Moment hierarchy for the transverse-field Ising antiferromagnet on the star lattice with centred dodecagons, J = (1, 1, 1), h = 1.2

Spins 1/2 with Pauli matrices X, Y, Z sit on the infinite star lattice with centred dodecagons. Its 2D cell has seven sites (A, B1 to B6), and B5(1,−1) is B5 shifted by (1,−1) cells. Each cell's 21 bonds form three symmetry classes:
class 1, J₁ = 1: B1–B2, B1–B3, B2–B3, B4–B5, B4–B6, B5–B6 (making triangles)
class 2, J₂ = 1: B1–B5(1,−1), B2–B4, B3–B6(1,0) (making dimers)
class 3, J₃ = 1: A–B1(0,1), A–B1(−1,1), A–B2, A–B2(0,1), A–B3, A–B3(−1,1), A–B4, A–B4(0,1), A–B5, A–B5(1,0), A–B6(1,0), A–B6(0,1) (spokes, making a connected net)
H = Σ J ZᵢZⱼ − h Σ Xᵢ counts each bond once, with h = 1.2. Bound the ground-state energy per site, e.

Bounds and proved ranges are rounded outwards (lower ends down, upper ends up). Gaps and percentages come from the printed numbers.

Let z₁, z₂, z₃ be the means of ⟨ZZ⟩ over each class and x(A), x(B) those of ⟨X⟩ over each letter's sites. Then e = (6/7)z₁ + (3/7)z₂ + (12/7)z₃ − (6/35)x(A) − (36/35)x(B). A site's X term anticommutes with its half of its bonds, of norm 6 at an A site and 2.5 at a B site. Their squares add, so e ≥ −(1/7)√(1.2² + 6²) − (6/7)√(1.2² + 2.5²) ≥ −3.2511.

Any state bounds e from above. These repeat a unit along the given cell vectors, perhaps with commuting or disjoint gates on top, so that interval arithmetic can evaluate them on the infinite lattice.
optimized unit | repeated by | e ≤
28 unentangled spins | (2,−4) (1,0) | −1.4648
seven spins with 21 commuting gates exp(−iθSᶻSᶻ), one a bond, in local axes | (1,0) (0,1) | −1.5660
one 14-site cluster | (1,0) (1,−2) | −1.5566
one 14-site cluster joined by two 4-site gates | (1,0) (1,−2) | −1.5805

The matrix ⟨P†Q⟩ over any list of operators is positive semidefinite in every state. A ground state averaged over symmetries keeps its energy, so entries can be equated under translations and 12 point operations, and many vanish or coincide by spin symmetries and time reversal. Optimizing over the remaining entries, or moments, is a semidefinite program, whose dual certificate is verified in interval arithmetic. Lists are centred on A and B1, with 1 included, and reach is the sum of an operator's sites' distances from the centre, in bonds. For example, with A, B2, B3, B4 as sites 0 to 3, the matrix's real part includes
P \ Q | Z₀ | Z₁ | Z₂ | Z₃ | iY₀
Z₀ | 1 | z₃ | z₃ | z₃ | x(A)
Z₁ | z₃ | 1 | z₁ | z₂ | 0
Z₂ | z₃ | z₁ | 1 | ⟨Z₂Z₃⟩ | 0
Z₃ | z₃ | z₂ | ⟨Z₂Z₃⟩ | 1 | 0
iY₀ | x(A) | 0 | 0 | 0 | 1

rung | operators added (how many at each centre) | moments | e ≥ | relative gap to −1.5805 | uncertified z₁, z₂, z₃, x(A), x(B) | seconds
1 | X, Y, Z to reach 1 (39+18); H's own bond strings to reach 1 (12+5) | 57 | −1.7752 | 12% | −0.30, −0.33, −0.35, 0.51, 0.67 | <0.1
2 | X, Y, Z to reach 2 (75+75); H's own bond strings to reach 3 (48+34) | 341 | −1.7118 | 8.3% | −0.28, −0.30, −0.35, 0.45, 0.65 | 0.2
3 | other Pauli strings on bonds to reach 2 (192+80) | 1250 | −1.6454 | 4.1% | −0.23, −0.23, −0.28, 0.56, 0.75 | 1
4 | X, Y, Z to reach 3 (201+138); H's own bond strings to reach 5 (114+93); other Pauli strings on bonds to reach 3 (384+272) | 4341 | −1.6334 | 3.3% | −0.22, −0.22, −0.28, 0.53, 0.75 | 22

Starting from rung 3's −1.6454, each group of operators is either dropped or extended by one shell, and the extensions' gains were used to choose rung 4:
operators | e ≥ if dropped | next reach (how many) | moments | e ≥ if extended
X, Y, Z | −1.6828 | 3 (201+138) | 1858 | −1.6408
H's own bond strings | −1.6777 | 4 (60+53) | 1422 | −1.6446
other Pauli strings on bonds | −1.7118 | 3 (384+272) | 2971 | −1.6363
Dropping other Pauli strings on bonds costs most, 0.0664 or 102% of that rung's gap. Of the extensions that were run, that of other Pauli strings on bonds gains most, 0.0091 or 14% of that rung's gap.

Rung 4 raises the −3.2511 found by hand to −1.6334, with a separate certificate that isn't printed. So −1.6334 ≤ e ≤ −1.5805, which is 0.1157 to 0.1686 below the unentangled state's −1.4648. Minimizing and maximizing a mean under rung 3 and e ≤ −1.5805 bounds it too.
symmetry-averaged mean | rung 4, uncertified | best trial state | proved range
z₁ | −0.216 | −0.059 | −0.327 to 0.081
z₂ | −0.219 | −0.106 | −0.517 to 0.106
z₃ | −0.285 | −0.340 | not run
x(A) | 0.525 | 0.316 | not run
x(B) | 0.754 | 0.824 | 0.569 to 0.911
ZZ on A–B1 (2 steps) | 0.098 | not run | −0.436 to 0.548
ZZ on A–A(1,0) (2 steps) | 0.357 | not run | −0.239 to 0.992
ZZ on A–B2(1,0) (3 steps) | −0.376 | not run | −0.729 to 0.192
ZZ on A–B1(1,0) (3 steps) | 0.063 | not run | not run
ZZ on A–B1(0,−1) (4 steps) | 0.216 | not run | not run

At other values of h, rung 3 and a state with commuting gates, its repeating unit and angles chosen afresh for each row, give these bounds, beside some of the rung's uncertified means:
h | e ≥ | e ≤ | relative gap | x(A) | x(B) | ZZ on A–B1
0.45 | −1.1626 | −1.0915 | 6.5% | 0.43 | 0.56 | 0.15
0.7 | −1.3083 | −1.2118 | 8.0% | 0.47 | 0.64 | 0.14
0.95 | −1.4704 | −1.3743 | 7.0% | 0.52 | 0.70 | 0.13
1.45 | −1.8322 | −1.7665 | 3.7% | 0.61 | 0.80 | 0.09
1.7 | −2.0316 | −1.9750 | 2.9% | 0.68 | 0.85 | 0.06
2.2 | −2.4628 | −2.4211 | 1.7% | 0.79 | 0.91 | 0.03